Casimir bounds for spins 1 on a 9-site fragment of the triangular lattice

All 9 sites have spin s = 1. H = Σ J Sᵢ·Sⱼ over 12 bonds:
J = 2 on 1–3, 2–3, 3–4, 4–7, 5–6, 7–8, 7–9
J = 1 on 1–2, 3–5, 4–5, 5–7, 8–9
Bound E₀, the lowest of its 19,683 energies, by splitting H into solvable pieces.

Bounds are rounded outwards (lower ones down, upper ones up). Gaps, the slack and its shares come from the printed numbers.

If H is a sum of pieces, E₀ is at least the sum of their lowest eigenvalues. S(A) sums the spins on the sites A, so S(A)² = Σ s(s+1) + 2Σ Sᵢ·Sⱼ. Two such spins of sizes a and b, coupled to c (written a ⊗ b → c), have S(A)·S(B) = [c(c+1) − a(a+1) − b(b+1)]/2. Images are under the 8 symmetries generated by (8 9), (1 2) and (1 8)(2 9)(3 7).

Minimizing each bond, E₀ ≥ −5×1×(1 + 1) − 7×2×1×(1 + 1) = −38. That would need S₃·S(1,2,4,5) = −4×2 = −8, below its minimum −5.

A star is a site with some of its neighbours. A linear program shares the couplings among stars:
  S₅·S(3,4,6,7) ≥ −1×(4 + 1) = −5
  1.5 S₃·S(1,2,4) ≥ −1.5×1×(3 + 1) = −6; likewise S₇·S(4,8,9)
  0.5 S₁·S(2,3) ≥ −0.5×1×(2 + 1) = −1.5; likewise S₂·S(1,3), S₈·S(7,9) and S₉·S(7,8)
  0.5 S₄·S(3,7) ≥ −0.5×1×(2 + 1) = −1.5
  S₅·S₆ ≥ −1×(1 + 1) = −2
Pairs in several pieces get their full J: 2×0.5 = 1 on 1–2; 1.5 + 0.5 = 2 on 1–3, 3–4; 2×1 = 2 on 5–6 (and pairs equivalent by symmetry). So E₀ ≥ −5 − 2×6 − 4×1.5 − 1.5 − 2 = −26.5. No weights do better: ⟨Sᵢ·Sⱼ⟩ = −1.75 on 1–2, 8–9; −1.25 on 1–3, 2–3, 7–8, 7–9; −1.5 on 3–4, 4–7; −1 on 3–5, 4–5, 5–7; −2 on 5–6 obeys all such inequalities at this energy. But it makes S(1,2,3)² = 6 + 2×(−1.75 − 2×1.25) = −2.5, below its minimum 0.

Adding triangles:
  0.5 S₃·S(1,2,4,5) ≥ −0.5×1×(4 + 1) = −2.5; likewise S₇·S(4,5,8,9)
  0.5 S₃·S(1,2,4) ≥ −0.5×1×(3 + 1) = −2; likewise S₇·S(4,8,9)
  0.5 S(1,2,3)² ≥ 0; likewise S(7,8,9)²
  0.25 S(3,4,5)² ≥ 0; likewise S(4,5,7)²
  0.5 S₄·S(3,7) ≥ −0.5×1×(2 + 1) = −1.5
  2 S₅·S₆ ≥ −2×1×(1 + 1) = −4
Pairs in several pieces get their full J: 1 + 2×0.5 = 2 on 1–3; 4×0.5 = 2 on 3–4; 2×0.5 = 1 on 3–5, 4–5 (and pairs equivalent by symmetry). Subtract the squares' s(s+1) terms, 4.5×2 = 9. So E₀ ≥ −2×2.5 − 2×2 − 1.5 − 4 − 9 = −23.5. Bicliques such as S(3,7)·S(4,5) gain nothing.

S(A)², S(B)² and S(A)·S(B) commute, so mixed pieces are solvable too, bonded or not:
  −0.44 S₄·S(1,2,6,8,9) + 0.08 S(1,2,6,8,9)² is least at 1 ⊗ 2 → 3: −0.44×2 + 0.08×6 = −0.4
  −0.16 S(5,6)·S(1,2,8,9) + 0.32 S(5,6)² is least at 1 ⊗ 4 → 5: −0.16×4 + 0.32×2 = 0
  −0.08 S(1,2)·S(4,8,9) + 0.06 S(1,2)² + 0.01 S(4,8,9)² is least at 2 ⊗ 3 → 5: −0.08×6 + 0.06×6 + 0.01×12 = 0 [2 images]
  S₃·S(1,2,4,5) + 0.13 S(1,2,4,5)² is least at 1 ⊗ 3 → 2: (−4) + 0.13×12 = −2.44 [2 images]
  −0.1 S(1,2)·S(4,5) + 0.05 S(1,2)² + 0.01 S(4,5)² is least at 2 ⊗ 2 → 4: −0.1×4 + 0.05×6 + 0.01×6 = −0.04 [2 images]
  S₃·S(1,2,4) + 0.17 S(1,2,4)² is least at 1 ⊗ 2 → 1: (−3) + 0.17×6 = −1.98 [2 images]
  0.44 S₄·S(5,6) + 0.68 S(5,6)² is least at 1 ⊗ 0 → 1: 0.44×0 + 0.68×0 = 0
Pairs in several pieces get their full J: 0.34 + 0.26 + 0.16 + 0.12 + 0.1 + 0.02 = 1 on 1–2; 2×1 = 2 on 1–3, 3–4; 0.34 + 0.26 + 0.02 − 0.08 − 0.1 − 0.44 = 0 on 1–4; 0.26 − 0.1 − 0.16 = 0 on 1–5; 0.16 − 0.16 = 0 on 1–6; 0.16 − 2×0.08 = 0 on 1–8; 0.44 + 2×0.26 + 2×0.02 = 1 on 4–5; 0.44 − 0.44 = 0 on 4–6; 1.36 + 0.64 = 2 on 5–6 (and pairs equivalent by symmetry). Subtract the squares' s(s+1) terms, 5×2 = 10. So E₀ ≥ −0.4 − 2×2.44 − 2×0.04 − 2×1.98 − 10 = −19.32.

Any state's mean energy bounds E₀ from above. A collinear state with 3, 6, 7 down frustrates 1–2, 4–5, 8–9 and gives −7×2 − 2×1 + 3×1 = −13. In a coupled state Sᵢ acts as gᵢS(A) (projection theorem), with g = 1 at first. Joining A to B adds the energy K times the product S(A)·S(B), where K = Σ J gᵢgⱼ over the bonds between them:
  Align S(8,9) to 2: g = 1/2, inner bonds 1×1 = 1.
  S₅ with S₆, 1 ⊗ 1 → 0: product (0 − 2 − 2)/2 = −2, K = 2, energy −4.
  S₁ with S₂, 1 ⊗ 1 → 1: product (2 − 2 − 2)/2 = −1, K = 1, energy −1; g scales by 1/2 and 1/2.
  S(1,2) with S₄, 1 ⊗ 1 → 2: product (6 − 2 − 2)/2 = 1, K = 0, energy 0; g scales by 1/2 and 1/2.
  S(1,2,4) with S₃, 2 ⊗ 1 → 1: product (2 − 6 − 2)/2 = −3, K = 2×2×(1/4) + 2×(1/2) = 2, energy −6; g scales by (6 − 3)/2 = 3/2 and −1/2.
  S(1,2,3,4) with S(8,9), 1 ⊗ 2 → 3: product (12 − 2 − 6)/2 = 2, K = 0, energy 0; g scales by (2 + 2)/12 = 1/3 and 2/3.
  S(1,2,3,4,8,9) with S₇, 3 ⊗ 1 → 2: product (6 − 12 − 2)/2 = −4, K = 2×(1/4) + 2×2×(1/3) = 11/6, energy −22/3.
So E₀ ≤ 1 − 4 − 1 − 6 − 22/3 = −52/3, with S = 2 carried by S(1,2,3,4,7,8,9).

method | certified E₀ | relative gap to −18.114
12 bonds | ≥ −38.000 | 110%
+ 41 stars | ≥ −26.500 | 46%
+ 4 triangles | ≥ −23.500 | 30%
+ 1 biclique | ≥ −23.500 | 30%
11 pieces as above | ≥ −19.320 | 6.7%
best mixed pieces found (0.2 s) | ≥ −19.273 | 6.4%
SDP, ⟨O†O⟩ ≥ 0 for O linear in the spins (14 moments, <0.1 s) | ≥ −26.001 | 44%
SDP, O quadratic (186 moments, 0.2 s) | ≥ −18.468 | 2.0%
collinear | ≤ −13.000 | 28%
coupled | ≤ −17.333 | 4.3%
diagonalization (blocks ≤ 750, 0.5 s) | −18.115 to −18.114 | 0

Uncertified ⟨Sᵢ·Sⱼ⟩, averaged over images, in the ground state (coupled state in brackets): 1.000 (0.000) on 1–2, −1.355 (−1.042) on 1–3, −1.194 (−1.250) on 3–4, −0.483 (0.000) on 3–5, 0.302 (0.000) on 4–5, −1.919 (−2.000) on 5–6. The last split's slack, −18.114 + 19.32 = 1.206, divides among its pieces by how far their means in that state (from unrounded correlations) exceed their minima:
piece | mean | minimum | share with images
S₃·S(1,2,4,5) + 0.13 S(1,2,4,5)² | −2.29 | −2.44 | 25%
−0.44 S₄·S(1,2,6,8,9) + 0.08 S(1,2,6,8,9)² | −0.164 | −0.4 | 20%
−0.1 S(1,2)·S(4,5) + 0.05 S(1,2)² + 0.01 S(4,5)² | 0.07 | −0.04 | 18%
S₃·S(1,2,4) + 0.17 S(1,2,4)² | −1.907 | −1.98 | 12%
0.44 S₄·S(5,6) + 0.68 S(5,6)² | 0.126 | 0 | 10%
−0.08 S(1,2)·S(4,8,9) + 0.06 S(1,2)² + 0.01 S(4,8,9)² | 0.056 | 0 | 9%
−0.16 S(5,6)·S(1,2,8,9) + 0.32 S(5,6)² | 0.066 | 0 | 5%
Rounding makes the shares total 99%.

Diagonalization finds S = 3 for the ground state, not the coupled state's 2. It puts other total spins, led by 2, above −18.027, so at least 0.087 higher.